Four strictly correlated electrons in a dot of 11 squares

In the continuous plane, the density ρ is constant on unit squares, listed with their lowest corners: A (3,0) 0.2, B (3,1) 0.2, C (4,1) 0.3, D (0,2) 0.2, E (2,2) 0.3, F (3,2) 0.4, G (4,2) 0.4, H (5,2) 0.3, J (0,3) 0.2, K (4,3) 0.6, L (4,4) 0.9. Pairs at distance d repel with w = 1/d. V is the least mean repulsion of any plan, a joint distribution of the 4 positions with density ρ.

Bounds on V are rounded outwards (lower ones down, upper ones up). Gaps come from the printed numbers.

With ∫rρ = (15.3, 11.7) and ∫r²ρ ≈ 105.27, the mean d² of a pair is at most (2/3)(105.27 − 370.98/4) = 8.35, which would need a fixed centre of mass. As w is falling and convex in d², V ≥ 2.076.

A plan on cell centres becomes a continuous one, with the same distances, when all particles slide together across their cells. This one gives V ≤ 2.907:
probability | cells | d² | repulsion, rounded
0.1 | AFHL | 4, 8, 17, 4, 5, 5 | 0.500 + 0.354 + 0.243 + 0.500 + 0.447 + 0.447 = 2.491
0.1 | AGKL | 5, 10, 17, 1, 4, 1 | 0.447 + 0.316 + 0.243 + 1.000 + 0.500 + 1.000 = 3.506
0.2 | BGJL | 2, 13, 10, 17, 4, 17 | 0.707 + 0.277 + 0.316 + 0.243 + 0.500 + 0.243 = 2.286
0.3 | CEKL | 5, 4, 9, 5, 8, 1 | 0.447 + 0.500 + 0.333 + 0.447 + 0.354 + 1.000 = 3.081
0.1 | DFGL | 9, 16, 20, 1, 5, 4 | 0.333 + 0.250 + 0.224 + 1.000 + 0.447 + 0.500 = 2.754
0.1 | DFHK | 9, 25, 17, 4, 2, 2 | 0.333 + 0.200 + 0.243 + 0.500 + 0.707 + 0.707 = 2.690
0.1 | FHKL | 4, 2, 5, 2, 5, 1 | 0.500 + 0.707 + 0.447 + 0.707 + 0.447 + 1.000 = 3.808

For a lower bound, take any plan and round each coordinate up or down at random, independently and without bias, to a mesh of spacing h. That adds a variance of h²/6 on average, so if w″ ≤ κ the repulsion rises by at most κh²/6 for each pair and axis, or 2κh² in all. Lowering 1/d to (3c² − d²)/(2c³) for d < c makes κ = 2/c³. Whatever the plan, each cell's weight goes equally to its corners, giving node occupations m. So for any potential u on the nodes, the rounded plan costs at least the mesh bound, Σmu + min(repulsion − Σu), minimized over all their configurations. For h = 1 and c = 2.4, with an optimal u rounded:
y = 0, x = 3, 4: m = 0.05, 0.05; u = 0.213, 0.258
y = 1, x = 3, 4, 5: m = 0.1, 0.175, 0.075; u = 0.466, 0.541, 0.461
y = 2, x = 0, 1, 2, 3, 4, 5, 6: m = 0.05, 0.05, 0.075, 0.225, 0.325, 0.25, 0.075; u = 0.005, 0.171, 0.384, 0.698, 0.807, 0.728, 0.419
y = 3, x = 0, 1, 2, 3, 4, 5, 6: m = 0.1, 0.1, 0.075, 0.175, 0.35, 0.325, 0.075; u = 0.023, 0.203, 0.455, 0.774, 0.92, 0.832, 0.515
y = 4, x = 0, 1, 4, 5: m = 0.05, 0.05, 0.375, 0.375; u = 0, 0.163, 0.797, 0.723
y = 5, x = 4, 5: m = 0.225, 0.225; u = 0.531, 0.476
Rounded down, Σmu is 2.4976 and the minimum is −0.1993, with particles at (1, 2), (4, 2), (5, 3) and (4, 5).

Finer meshes, with upper bounds from sliding plans across cells of side h (the best of which stands for V in gap/V), give
h | nodes | c | mesh bound | 2κh², rounded up | V ≥ | V ≤ | gap/V | time
1 | 25 | 2.4 | 2.298 | 0.290 | 2.008 | 2.907 | 34% | 0.04 s
1/2 | 70 | 1.9 | 2.497 | 0.146 | 2.351 | 2.685 | 13% | 0.6 s
1/3 | 137 | 1.7 | 2.560 | 0.091 | 2.469 | 2.649 | 6.8% | 10 s

Averages over the finest plan (uncertified):
one electron in | the others' centre | nearest neighbour
A, around (3.5, 0.5) | (4.3, 3.3) | 2.3
B, around (3.5, 1.5) | (3.8, 3.5) | 1.8
C, around (4.5, 1.5) | (3.8, 3.5) | 1.8
D, around (0.5, 2.5) | (4.4, 3.1) | 3.4
E, around (2.5, 2.5) | (4.5, 3.1) | 2.1
F, around (3.5, 2.5) | (3.9, 3.0) | 1.7
G, around (4.5, 2.5) | (3.5, 3.0) | 1.6
H, around (5.5, 2.5) | (3.3, 3.0) | 1.8
J, around (0.5, 3.5) | (4.3, 2.8) | 3.5
K, around (4.5, 3.5) | (3.7, 2.9) | 1.4
L, around (4.5, 4.5) | (3.6, 2.4) | 1.5